Ground state of 25 particles with the Yukawa repulsion exp(−r)/r on a cone

25 identical classical particles lie on the cone z = ρ, ρ ≤ 1 (ρ is the distance from the z axis). Each of the 300 pairs adds v = exp(−r)/r, with r the straight-line distance. Enclose the lowest energy E₀ over all configurations.

Bounds, including the cost of any other n, are rounded outwards (lower ones down, upper ones up). Gaps come from the printed bounds.

The tangent in r² at r = 1.44 gives v ≥ 0.36526 − 0.096803r² (rounded outwards). All points lie in a ball of squared radius 1, so Σ_pairs r² ≤ 625, and E₀ ≥ 49.0. A regular 25-gon at ρ = 1 has the distances 0.251, 0.497, 0.736, 0.964, 1.176, 1.369, 1.541, 1.689, 1.81, 1.902, 1.965, 1.996. Unrounded, they give v = 3.105, 1.223, 0.6505, 0.3960, 0.2625, 0.1858, 0.1390, 0.1094, 0.09047, 0.07847, 0.07137, 0.06807, so E₀ ≤ 159.5.

The best of 600 numerical descents (point group Cs), with its particles grouped by place on the meridian, and with distances and energies from the unrounded positions:
particles | ρ | z | azimuths φ (°) | nearest r | Σv within
1 | 0 | 0 | – | 0.439 | 0
2 | 0.31 | 0.31 | 176 333 | 0.439 | 0.8951
1 | 0.537 | 0.537 | 74 | 0.606 | 0
4 | 0.6 to 0.62 | 0.6 to 0.62 | 12 137 222 286 | 0.52 to 0.54 | 2.7181
17 | 1 | 1 | 0 22 43 64 85 106 127 149 170 191 212 233 254 276 297 318 339 | 0.36 to 0.37 | 58.5803
Pairs between rows add 2.9387 (1 with 2), 0.6154 (1 with 3), 1.9635 (1 with 4), 2.9225 (1 with 5), 1.3872 (2 with 3), 6.3142 (2 with 4), 8.4370 (2 with 5), 2.4077 (3 with 4), 5.6836 (3 with 5), 25.3070 (4 with 5). The total, verified and rounded up, gives E₀ ≤ 120.171.

Let K(x, x′) = Σ_m K_m(s, s′) cos m(φ − φ′), s being the place on the meridian. If each K_m is a positive semidefinite form in a few functions of s, then Σ_ij K, with i = j included, is a sum of squares. Subtracting it and sharing the one-body terms among the pairs gives E₀ ≥ 300 min [v − 2K(x, x′) + W(x) + W(x′)] with W = −K(x, x)/24. With functions adapted to the trial configuration above, a semidefinite program picks K at sampled positions, and the minimum is then bounded rigorously on small cells that cover all positions. Its dual, the relaxed optimum, is a pair distribution that no configuration need have. The table gives its (uncertified) particle count and mean z in zones cut midway between the rows above. Gaps are relative to 25a|v′(a)| = 64.3, with a = 0.368 the median nearest distance.
functions for m = 0, 1, … | relaxed optimum | lower bound | gap | seconds
4 2 2 1 | 1.78 at ≈0, 0.12 at 0.29, 0.66 at 0.53, 0.1 at 0.63, 22.34 at 1 | 87.6 | 51% | 7.3
5 3 3 2 2 1 1 | 1.32 at ≈0, 0.43 at 0.33, 3.73 at 0.48, 0.08 at 0.62, 19.44 at 1 | 109.7 | 16% | 8.1
7 5 4 4 3 3 2 1 1 1 1 | 1.13 at ≈0, 1.84 at 0.36, 0.66 at 0.51, 3.9 at 0.6, 17.47 at 1 | 118.10 | 3.2% | 8.9
10 8 7 6 5 5 4 4 3 3 2 2 1 1 1 | 1 at ≈0, 1.82 at 0.3, 1.56 at 0.54, 3.92 at 0.62, 16.7 at 1 | 120.015 | 0.24% | 19
13 10 10 9 8 7 7 6 6 5 5 4 4 3 3 2 2 1 1 1 1 | 1 at ≈0, 1.87 at 0.3, 1.53 at 0.55, 3.97 at 0.62, 16.63 at 1 | 120.049 | 0.19% | 33

A harmonic costs nothing on a thin ring where its own sum vanishes. On the trial's largest row, the unrounded angles give Σ_ij cos m(φ − φ′) = 0.0002, 0.0001, 0.01, 0.004, 0.01, 0.0001, 0.0004, 0.0004, 0.0007, 0.001, 0.0006, 0.05, 0.04, 0.26 for m = 1 to 14. Of the best kernel's gap of 0.122 (with shares from unrounded values), 31% is the trial's Σ_ij K, led by m = 0 (20%). Passing from sampled positions to whole cells loses 40%, and the rest is pairs above the minimum.

The number n of particles with z < 0.8125 is 8 in the trial and 8.37 in the best kernel's relaxed optimum. Once n is fixed, pairs with two, one or no particles there can have separate minima. For n = 8 a new kernel gives 28 × 0.3726613 + 136 × 0.4025344 + 136 × 0.4038815 ≥ 120.107. One more kernel is made for n = 0 to 7 together and one for n = 9 to 25 together (59 s in all), and each n takes the best bound from any kernel, the earlier ones included:
n | E, at least
0 to 5 | 122.393
6 | 121.589
7 | 120.683
8 | 120.107
9 | 120.191
10 | 120.648
11 to 25 | 121.118
Every ground state thus has n = 8, and any other n costs at least 0.02 more. In all, 120.107 ≤ E₀ ≤ 120.171, a gap of 0.10% against the tangent's 111%.